Raising a lower bound with dressed operators: 11 electrons in 7 orbitals of ClO at 3.80 Å

ClO, with its nuclei 3.80 Å apart along z. We keep 11 electrons in 7 localized ROHF/cc-pVTZ orbitals of the doublet, and freeze the other 14. Filled in the mean field: 1 = s(O), 2 = σ(Cl–O), 3 = px(O), 4 = py(Cl), 5 = px(Cl). Half filled: 6 = py(O). Empty: 7 = σ*(Cl–O).

Let a_p and b_p remove an up and a down electron from orbital p, and E_pq = a_p†a_q + b_p†b_q. Then H = Σ h_pq E_pq + ½ Σ (pq|rs) (E_pq E_rs − δ_qr E_ps) is defined by these rounded integrals, with h_pq = h_qp and (pq|rs) = (qp|rs) = (rs|pq). Any others are set to zero. That can drop small repulsion integrals, apart from their mean field, which we add to h. With that and the rounding, this H is only a model of the active space. Energies are in millihartree.
h11 = −5533, h22 = −3903, h33 = −4884, h44 = −3222, h55 = −3222, h66 = −4947, h77 = −4133, h12 = −52, h17 = 55, h27 = 770, h35 = −1, h46 = −2
(11|11) = 805, (11|22) = 420, (11|33) = 779, (11|44) = 137, (11|55) = 137, (11|66) = 793, (11|77) = 480, (22|22) = 373, (22|33) = 399, (22|44) = 307, (22|55) = 307, (22|66) = 405, (22|77) = 392, (33|33) = 811, (33|44) = 136, (33|55) = 136, (33|66) = 744, (33|77) = 455, (44|44) = 532, (44|55) = 473, (44|66) = 136, (44|77) = 298, (55|55) = 532, (55|66) = 136, (55|77) = 298, (66|66) = 844, (66|77) = 461, (77|77) = 421
(12|12) = 68, (13|13) = 159, (16|16) = 161, (17|17) = 84, (23|23) = 17, (24|24) = 15, (25|25) = 15, (26|26) = 18, (27|27) = 241, (36|36) = 41, (37|37) = 22, (45|45) = 29, (47|47) = 14, (57|57) = 14, (67|67) = 22
(11|12) = −4, (11|17) = 4, (11|27) = −302, (22|12) = 8, (22|17) = −9, (22|27) = −44, (33|27) = −280, (44|12) = 7, (44|17) = −10, (44|27) = 162, (55|12) = 7, (55|17) = −10, (55|27) = 162, (66|27) = −286, (66|46) = 2, (77|12) = 5, (77|17) = −7, (77|27) = −79
(12|17) = −75, (12|27) = 3, (13|37) = −2, (16|67) = −2, (17|27) = −4, (23|37) = −19, (24|47) = 14, (25|57) = 14, (26|67) = −20

E₀ is the lowest energy of this finite-basis H for 11 electrons with total spin 1/2. ⟨H⟩ is linear in the moments γ_pq = ⟨E_pq⟩ and Γ(pq|rs) = ⟨E_pq E_rs⟩ − δ_qr γ_ps, the spin-free one- and two-electron reduced density matrices (RDMs). As H is real, we can take the state to be real, with γ_pq = γ_qp and Γ(pq|rs) = Γ(rs|pq) = Γ(qp|sr). Minimizing ⟨H⟩ over all values of the moments that meet a chosen set of necessary conditions is a semidefinite program, and gives a lower bound (the variational 2-RDM method, or bootstrap).

Our operators are the excitations E_pq, the triplet excitations M_pq = √6 b_p†a_q, the singlet pairs S_pq = b_q a_p + b_p a_q, the triplet pairs T_pq = √6 a_q a_p, the hole pairs S† and T†, and c_p = √2 a_p and c†. The square roots only clear fractions. Averaging a state over all directions of its spin leaves γ and Γ unchanged, so we always do so, for trial states too. Then γ and Γ determine the averages of our operators' products. Normal ordering gives
⟨E_pq†E_rs⟩ = δ_pr γ_qs + Γ(qp|rs)
⟨M_pq†M_rs⟩ = 3δ_pr γ_qs − Γ(qp|rs) − 2Γ(qs|rp)
⟨S_pq†S_rs⟩ = Γ(pr|qs) + Γ(ps|qr)
⟨T_pq†T_rs⟩ = Γ(pr|qs) − Γ(ps|qr)
For holes, add 2δ_pq w_rs + 2δ_rs w_pq − δ_ps w_rq − δ_rq w_ps to each Γ(pq|rs), where w = δ − γ.

The N-representability conditions that we impose are:
- Sum rules, two for the number of electrons and one for the total spin: Σ γ_pp = 11, Σ_r Γ(pq|rr) = 10γ_pq and Σ Γ(pq|qp) = −40.
- Box bounds: 0 ≤ γ_pp ≤ 2, 0 ≤ Γ(pp|qq) ≤ 4, and any other γ is within ±1 and Γ within ±2.
- ⟨A†A⟩ ≥ 0 for each single operator A above.
- The square O†O has ⟨O†O⟩ ≥ 0 for every real combination O of the operators in a chosen basis, so that their moment matrix ⟨A†B⟩ is positive semidefinite. It has a block for each type of operator, and the constant 1 counts as type E. Complete blocks give the P (S, T), Q (S†, T†) and G (E, M) conditions.

This H is small enough to diagonalize, so we do that first. To make a trial state, we take the main kets of the exact lowest state, and optimize and round their amplitudes. This trial state, which we don't normalize, gives an upper bound. In its kets, pq creates the singlet pair a_p†b_q† + a_q†b_p†, pp creates a_p†b_p†, and a lone p creates a_p†.
ψ = 10|11 22 44 55 67 3⟩ + 10|11 26 44 55 77 3⟩ + 5|11 22 36 44 55 7⟩ + 5|11 36 44 55 77 2⟩
Its energy is U ≈ −27140.250. The orbitals hold 2.00, 1.50, 1.00, 2.00, 2.00, 1.00 and 1.50 electrons. By the gap we mean U minus the lower bound, and by a gain or loss a rise or fall of the lower bound. We also solve with complete blocks beforehand, and use that bound and E₀ to judge our progress and decide when to stop.

We start with the operators that act only within orbitals {1, 2, 6, 7}, {3, 4} or {5}:
Complete blocks: c, c†
Block E: 1, E11, E12, E16, E17, E21, E22, E26, E27, E33, E34, E43, E44, E55, E61, E62, E66, E67, E71, E72, E76, E77
Block M: M11, M12, M16, M17, M21, M22, M26, M27, M33, M34, M43, M44, M55, M61, M62, M66, M67, M71, M72, M76, M77
Block S: S11, S12, S16, S17, S22, S26, S27, S33, S34, S44, S55, S66, S67, S77
Block S†: S11†, S12†, S16†, S17†, S22†, S26†, S27†, S33†, S34†, S44†, S55†, S66†, S67†, S77†
Block T: T12, T16, T17, T26, T27, T34, T67
Block T†: T12†, T16†, T17†, T26†, T27†, T34†, T67†
The bound is then −27199.3.

The solver's cost grows with the size of the moment matrix, so here we add dressed operators: fixed combinations of up to 4 terms, each of which takes only one row. To find candidates, we take the matrix that each block would have if it were complete, as 1 − θ times its value at the minimizer plus θ times its value in ψ. We search it for small submatrices with a negative eigenvalue, and round the lowest eigenvectors of the most promising. There are three ways to use each: imposing only its own square, adding it to the basis as one operator, so that it can mix with the others in its block, and adding each of its terms separately. Each way includes the one before. At each step we try each candidate as one operator, and keep the one that gains most. Afterwards we compare the three ways for the winner and a random sample of the others. Choices are made before rounding, and ties or very near ties are broken arbitrarily. Gains, losses and computed bounds follow from the rounded gaps, so a very small gain or loss shows as zero. Moments, matrix entries, weights and other diagnostics are each rounded from unrounded values, so they can disagree in the last digits, or show as zero when small. Numbers are computed in floating point unless they are called proved. Proved bounds are rounded outwards, and the windows between them come from the printed numbers. By the minimizer we mean the optimal moments, taken near their analytic centre if they aren't unique.

The dual solution is a certificate: it writes ⟨H⟩ as the bound plus nonnegative terms, such as weighted squares. A term's slack is its value in ψ, so the slacks add up to the gap and show where the bound, or ψ, falls short. In a tight certificate, an operator's square can therefore have a large weight only if the operator nearly annihilates ψ. A certificate's split into squares isn't unique, so squares that we quote in different places can come from different splits. If a square averages to −v at the minimizer, forcing it up to zero should raise the bound by about kv²/2, where k is its stiffness. A new operator often gains more than that, since it allows other squares too. One extra solve gives the stiffness of every square: 1/k = gᵀ(∇²Φ)⁻¹g, where g is the gradient of that average with respect to the independent moments, and Φ = −μ Σ log det is the interior-point solver's barrier, summed over the blocks and scalar inequalities, at the central path's point with μ = gap/200. These estimates can be a poor guide, so we leave them out at steps where box bounds account for much of the gap, and out of a step's table if that has an estimate far above the gap.

Step 1. The gap is 59.0. We try 17 candidates, and show 5.
Terms with most slack, taking at most one from each block: the square of M11 + 0.41 M27 − 0.33 M44 − 0.33 M55 + … with weight 38 has 15; the square of S37† with weight 16 has 12; 4.0(2 + Γ(46|66)) has 8.
The minimizer has γ35 = 0.26 (0.00 in ψ; coefficient −2 in ⟨H⟩, counting every term with this moment) and γ33 = 1.27 (1.00 in ψ). For A = T13† and B = T15†,
⟨A†A⟩ = 6 − 3γ11 − 3γ33 + Γ(11|33) − Γ(13|31) = 0.00
⟨A†B⟩ = −3γ35 + Γ(11|35) − Γ(13|51) = −0.42, ⟨B†B⟩ = 6 − 3γ11 − 3γ55 + Γ(11|55) − Γ(15|51) = 0
So O = A + B has ⟨O†O⟩ = −0.84, against 0 in ψ.
θ | O | ⟨O†O⟩ | in ψ | k | kv²/2 | gain from its square | as one operator | as separate terms
0.7 | M46 − 0.5 M66 | −5.2 | 0.75 | 4.7 | 64 | 6.8 | 6.8 | 6.8
0.7 | S66 + 0.7 S46 | −3.5 | 0.49 | 3.0 | 18 | 4.8 | 5.0 | 5.0
0 | S23† − S37† | −1.7 | 0 | 62 | 90 | 28.2 | 28.2 | 28.9
0 | T23† + 0.7 T25† − 0.7 T37† | −1.2 | 0.72 | 0.027 | <0.1 | 0.0 | 0.0 | 6.8
0 | T13† + T15† | −0.84 | 0 | 0.020 | <0.1 | 0.0 | 0.0 | 0.0
We keep S23† − S37†. The operator S37† − S23† puts an electron into the combination of orbitals φ7 − φ2 (where φ_p is orbital p), which already holds 2.00 electrons. So its square averages to 0 in ψ, against 0.75 for S37† alone.

Step 2. The gap is 30.8. We try 15 candidates, and show 6.
Slack in each block or other part of the certificate, leaving out any that rounds to zero: box bounds 8.0, single operators 3.3, E 1.7, M 16.0, S† 0.1, T† 0.1, c† 1.6.
The minimizer has Γ(46|66) = −2 (0.00 in ψ; coefficient 4 in ⟨H⟩), Γ(44|46) = 1.41 (0.00 in ψ; coefficient 0 in ⟨H⟩), Γ(44|44) = 1.15, Γ(44|66) = 1.63, Γ(46|46) = 0, Γ(46|64) = −0.28 and Γ(66|66) = 0.04. For O = S46 + S66 − 0.5 S44,
⟨O†O⟩ = [Γ(44|66) + Γ(46|64)] + 2Γ(66|66) + 0.5Γ(44|44) + 4Γ(46|66) − 2Γ(44|46) − 2Γ(46|46) = 1.35 + 0.08 + 0.58 − 8.00 − 2.82 + 0.00 = −8.81, against 2.0 in ψ.
θ | O | ⟨O†O⟩ | in ψ | gain from its square | as one operator | as separate terms
0.7 | E66 + 0.9 E46 − 0.6 E44 + 0.3 E64 | −6.3 | 0.13 | 2.1 | 9.5 | 9.7
0.7 | M46 + 0.6 M44 + 0.6 M64 − 0.6 M66 | −16 | 2.2 | 0.0 | 7.5 | 8.8
0 | M46 − 0.8 M66 | −7.6 | 1.9 | 6.2 | 6.8 | 6.8
0 | S46 + S66 − 0.5 S44 | −8.8 | 2.0 | 1.8 | 6.9 | 6.9
0 | S66† + 0.9 S46† | −8.9 | 0 | 9.7 | 9.9 | 9.9
0 | T14† + T16† | −1.1 | 0 | 0.0 | 0.0 | 0.0
We keep S66† + 0.9 S46†. Since S46† puts an electron into the nearly full py(Cl), it nearly annihilates ψ, and its square averages to about 0 there.

Step 3. The gap is 20.90. We try 11 candidates, and show 6.
Terms with most slack: the square of M11 − 0.48 M44 − 0.48 M55 + 0.31 M27 + … with weight 29 has 15; the square of S37† with weight 4.2 has 3.1.
The minimizer has Γ(33|35) = 0.642 (0.00 in ψ; coefficient 0 in ⟨H⟩), Γ(35|55) = 0.642 (0.00 in ψ; coefficient 0 in ⟨H⟩), Γ(55|55) = 1.100 (2.00 in ψ), Γ(33|33) = 1.102, Γ(33|55) = 2.387, Γ(35|35) = 0 and Γ(35|53) = −0.916. For O = S35 − 0.6 S33 − 0.6 S55,
⟨O†O⟩ = [Γ(33|55) + Γ(35|53)] + 0.72Γ(33|33) + 0.72Γ(55|55) − 2.4Γ(33|35) − 2.4Γ(35|55) + 1.44Γ(35|35) = 1.471 + 0.793 + 0.792 − 1.541 − 1.541 + 0.000 = −0.026, against 2.4 in ψ.
θ | O | ⟨O†O⟩ | in ψ | k | kv²/2 | gain from its square | as one operator | as separate terms
0 | E43 − E45 | −0.90 | 0 | 0.013 | 0.01 | 0.00 | 0.00 | 0.00
0.7 | E13 − E15 | −0.90 | 0 | 0.013 | 0.01 | 0.00 | 0.00 | 0.00
0.7 | M53 + 0.9 M11 + 0.9 M44 + 0.2 M33 | −2.2 | 0.12 | 0.0017 | <0.01 | 0.00 | 0.00 | 0.00
0 | S35 − 0.6 S33 − 0.6 S55 | −0.026 | 2.4 | 0.0072 | <0.01 | 0.00 | 0.00 | 0.00
0 | S37† − 0.4 S23† | −0.11 | 0.27 | 93 | 0.56 | 0.53 | 0.82 | 0.82
0 | T13† + T15† | −1.4 | 0 | 0.0075 | 0.01 | 0.00 | 0.00 | 0.00
We keep S37† − 0.4 S23†. The operator S23† − S37† puts an electron into the combination of orbitals φ2 − φ7, which already holds 2.00 electrons. So its square averages to 0 in ψ, against 0.75 for S23† alone.

Step 4. The gap is 20.08. We try 11 candidates, and show 5.
The minimizer has γ35 = 0.40 (0.00 in ψ; coefficient −2 in ⟨H⟩) and γ33 = 1.64 (1.00 in ψ). For A = T13† and B = T15†,
⟨A†A⟩ = 6 − 3γ11 − 3γ33 + Γ(11|33) − Γ(13|31) = 0.00
⟨A†B⟩ = −3γ35 + Γ(11|35) − Γ(13|51) = −0.63, ⟨B†B⟩ = 6 − 3γ11 − 3γ55 + Γ(11|55) − Γ(15|51) = 0
So O = A + B has ⟨O†O⟩ = −1.3, against 0 in ψ.
θ | O | ⟨O†O⟩ | in ψ | k | kv²/2 | gain from its square | as one operator | as separate terms
0.7 | E13 − E15 | −0.80 | 0 | 0.013 | <0.01 | 0.00 | 0.00 | 0.00
0 | E57 + 0.9 E52 | −0.41 | 0 | 32 | 2.7 | 0.60 | 0.60 | 0.60
0 | M35 + 0.8 M55 | −1.2 | 3.0 | 0.0029 | <0.01 | 0.00 | 0.00 | 0.00
0 | S25† + S57† | −1.4 | 0 | 10 | 10 | 0.74 | 0.74 | 0.74
0 | T13† + T15† | −1.3 | 0 | 0.0072 | 0.01 | 0.00 | 0.00 | 0.00
We keep S25† + S57†. Since S57† puts an electron into the nearly full px(Cl), it nearly annihilates ψ, and its square averages to about 0 there.

Step 5. The gap is 19.34. We try 7 candidates, and show 5.
The minimizer has Γ(24|47) = −0.64 (0.50 in ψ; coefficient 28 in ⟨H⟩), γ44 = 1.56 (2.00 in ψ), Γ(24|42) = −1.11 and Γ(47|74) = −1.11. For O = E24 + E74,
⟨O†O⟩ = [γ44 + Γ(24|42)] + [γ44 + Γ(47|74)] + 2Γ(24|47) = 0.45 + 0.45 − 1.28 = −0.38, against 2.0 in ψ.
θ | O | ⟨O†O⟩ | in ψ | gain from its square | as one operator | as separate terms
0 | E47 + 0.9 E42 | −0.42 | 0 | 2.12 | 2.12 | 2.12
0 | E24 + E74 | −0.38 | 2.0 | 1.18 | 1.18 | 1.18
0 | M11 + M53 | −0.042 | 0 | 0.00 | 0.00 | 0.00
0 | S24† + S47† | −1.4 | 0 | 17.24 | 17.24 | 17.24
0 | T34† − T45† | −0.048 | 0 | 0.00 | 0.00 | 0.00
We keep S24† + S47†.

Step 6. The gap is 2.104. We try 15 candidates, and show 6.
Slack by part: E 1.03, M 0.24, S† 0.38, c† 0.45.
The minimizer has Γ(33|35) = 0.54 (0.00 in ψ; coefficient 0 in ⟨H⟩), Γ(33|33) = 0.33, Γ(33|55) = 2.00, Γ(35|35) = 0, Γ(35|53) = −1.00, Γ(35|55) = 0.54 and Γ(55|55) = 1.66. For O = S33 − S35 + 0.3 S55,
⟨O†O⟩ = 2Γ(33|33) + [Γ(33|55) + Γ(35|53)] + 0.18Γ(55|55) − 4Γ(33|35) + 1.2Γ(35|35) − 1.2Γ(35|55) = 0.66 + 1.00 + 0.30 − 2.16 + 0.00 − 0.65 = −0.85, against 1.4 in ψ.
θ | O | ⟨O†O⟩ | in ψ | k | kv²/2 | gain from its square | as one operator | as separate terms
0 | E53 − 0.8 E55 + 0.5 E44 | −0.45 | 0.36 | 0.0019 | <0.001 | 0.000 | 0.000 | 0.000
0 | M53 + M55 + 0.6 M33 + 0.6 M35 | −2.5 | 2.2 | 0.000073 | <0.001 | 0.000 | 0.000 | 0.093
0 | S33 − S35 + 0.3 S55 | −0.85 | 1.4 | 0.00049 | <0.001 | 0.000 | 0.000 | 0.000
0 | S35† − 0.7 S33† − 0.7 S55† | −1.0 | 0 | 0.00060 | <0.001 | 0.000 | 0.000 | 0.000
0 | S25† + 0.4 S57† | −0.046 | 0 | 37 | 0.039 | 0.043 | 0.067 | 0.067
0 | T57† − 0.6 T25† | −0.10 | 0 | 40 | 0.20 | 0.118 | 0.118 | 0.635
We keep T57† − 0.6 T25†.

Step 7. The gap is 1.986. We try 15 candidates, and show 5.
The minimizer has γ35 = 0.33 (0.00 in ψ; coefficient −2 in ⟨H⟩). For A = T13† and B = T15†,
⟨A†A⟩ = 6 − 3γ11 − 3γ33 + Γ(11|33) − Γ(13|31) = 0.00
⟨A†B⟩ = −3γ35 + Γ(11|35) − Γ(13|51) = −0.52, ⟨B†B⟩ = 6 − 3γ11 − 3γ55 + Γ(11|55) − Γ(15|51) = 0.00
So O = A + B has ⟨O†O⟩ = −1.0, against 0 in ψ.
θ | O | ⟨O†O⟩ | in ψ | k | kv²/2 | gain from its square | as one operator | as separate terms
0 | M53 + 0.8 M11 + 0.4 M33 | −1.2 | 0.48 | 0.00033 | <0.001 | 0.000 | 0.000 | 0.000
0.7 | M11 + 0.7 M53 | −0.50 | 0 | 0.00054 | <0.001 | 0.000 | 0.000 | 0.000
0 | S35† − 0.7 S33† − 0.7 S55† | −0.85 | 0 | 0.00055 | <0.001 | 0.000 | 0.000 | 0.000
0 | T13† + T15† | −1.0 | 0 | 0.00073 | <0.001 | 0.000 | 0.000 | 0.015
0 | T25† − 0.6 T57† | −0.088 | 0 | 100 | 0.39 | 0.393 | 0.517 | 0.517
We keep T25† − 0.6 T57†.

Step 8. The gap is 1.469. We try 11 candidates, and show 4.
Slack by part: E 0.58, M 0.25, S† 0.38, T† 0.01, c† 0.25.
Terms with most slack: the square of E66 + 0.99 E33 + 0.9 E11 − 5.9 + … with weight 460 has 0.58; the square of c5† + 0.26 c3† with weight 3.9 has 0.26; the square of S37† − 0.88 S23† with weight 22 has 0.24.
The minimizer has Γ(35|55) = 0.29 (0.00 in ψ; coefficient 0 in ⟨H⟩) and Γ(33|55) = 2.35 (2.00 in ψ). For A = M53, B = M11, C = M55 and D = M33,
⟨A†A⟩ = 3γ33 − 2Γ(33|55) − Γ(35|53) = 0.15
⟨A†B⟩ = −Γ(11|35) − 2Γ(13|51) = −0.29, ⟨B†B⟩ = 3γ11 − 3Γ(11|11) = 0.00
⟨A†C⟩ = 3γ35 − 3Γ(35|55) = −0.27, ⟨B†C⟩ = −Γ(11|55) − 2Γ(15|51) = 0, ⟨C†C⟩ = 3γ55 − 3Γ(55|55) = 0.15
⟨A†D⟩ = −3Γ(33|35) = −0.87, ⟨B†D⟩ = −Γ(11|33) − 2Γ(13|31) = 0.00, ⟨C†D⟩ = −Γ(33|55) − 2Γ(35|53) = 0, ⟨D†D⟩ = 3γ33 − 3Γ(33|33) = 2.33
So O = A + 0.7B + 0.5C + 0.3D has ⟨O†O⟩ = −0.80, against 0.27 in ψ.
θ | O | ⟨O†O⟩ | in ψ | k | kv²/2 | gain from its square | as one operator | as separate terms
0 | E13 − E15 | −0.40 | 0 | 0.00092 | <0.001 | 0.000 | 0.000 | 0.000
0 | M53 + 0.7 M11 + 0.5 M55 + 0.3 M33 | −0.80 | 0.27 | 0.00024 | <0.001 | 0.000 | 0.000 | 0.000
0 | M11 + 0.8 M53 | −0.37 | 0 | 0.00030 | <0.001 | 0.000 | 0.000 | 0.000
0 | T47† − 0.5 T24† | −0.10 | 0 | 76 | 0.38 | 0.098 | 0.098 | 0.683
We keep T47† − 0.5 T24†.

Step 9. The gap is 1.371. We try 12 candidates, and show 4.
The minimizer has γ27 = −0.24 (−0.50 in ψ; coefficient 1540 in ⟨H⟩). For A = T24† and B = T47†,
⟨A†A⟩ = 6 − 3γ22 − 3γ44 + Γ(22|44) − Γ(24|42) = 0.12
⟨A†B⟩ = 3γ27 + Γ(24|47) − Γ(27|44) = 0.179, ⟨B†B⟩ = 6 − 3γ44 − 3γ77 + Γ(44|77) − Γ(47|74) = 0.15
So O = A − 0.9B has ⟨O†O⟩ = −0.081, against 0 in ψ.
θ | O | ⟨O†O⟩ | in ψ | k | kv²/2 | gain from its square | as one operator | as separate terms
0 | S35† − S55† | −0.36 | 0 | 0.00028 | <0.001 | 0.000 | 0.000 | 0.000
0 | S25† + 0.4 S57† | −0.023 | 0 | 150 | 0.040 | 0.039 | 0.039 | 0.039
0 | T34† − T45† | −0.60 | 0 | 0.00048 | <0.001 | 0.000 | 0.000 | 0.000
0 | T24† − 0.9 T47† | −0.081 | 0 | 180 | 0.59 | 0.585 | 0.585 | 0.585
We keep T24† − 0.9 T47†.

With 9 dressed operators, the bound is −27141.036 and the gap is 0.786. We stop here, because the gap meets our target of 0.813. We did try 15 more candidates, which would have gained up to 0.023, but we leave them out. The operators' squares alone would leave a gap of 2.373, and their separate terms (11 new operators) would leave 0.774.
For comparison, a greedy search with up to 9 plain operators, which also adds many operators at once and prunes them, picks these, with the gap after each: S46† → 49.7; S23† and S37† → 20.08; S24†, S25†, S47† and S57† → 2.029. It takes two more steps, to a gap of 2.019 with 9 operators added in all, but we undo them because they gain less per operator than this search's threshold for a last step, about 1.4% of the gap. For the dressed operators the threshold was 0.5%, so the comparison isn't on equal terms.

Completing every block, which gives all of P, Q and G, would leave a gap of 0.488. Adding the T1 and T2 conditions as well, ⟨O†O + OO†⟩ ≥ 0 for every cubic O, would leave 0.135.

The sum-of-squares certificate for the conditions that we chose, rounded to rational numbers and verified in exact arithmetic, proves E₀ ≥ −27141.036. These are some of its main squares:
weight | operator | slack
177 | M17 − 0.03 M11 + … | 0.03
18 | S67† − 0.93 S26† | 0.06
4.4 | E16 + 0.07 E76 − 0.06 E26 | 0.0005
3.7 | E76 − 0.93 E26 | 0.01
1.0 | M16 + 0.89 M26 − 0.18 M76 | 0.13
0.48 | T16† + 0.92 T26† + 0.18 T67† | 0.07
The operator S67† − S26† puts an electron into the combination of orbitals φ7 − φ2, which already holds 2.00 electrons. So its square averages to 0 in ψ, against 0.75 for S67† alone.

With the trial state, we have proved −27141.036 ≤ E₀ ≤ −27140.250, a window of 0.786. Our earlier diagonalization gave E₀ ≈ −27140.383, so the lower bound is off by 0.653 and the upper by 0.133.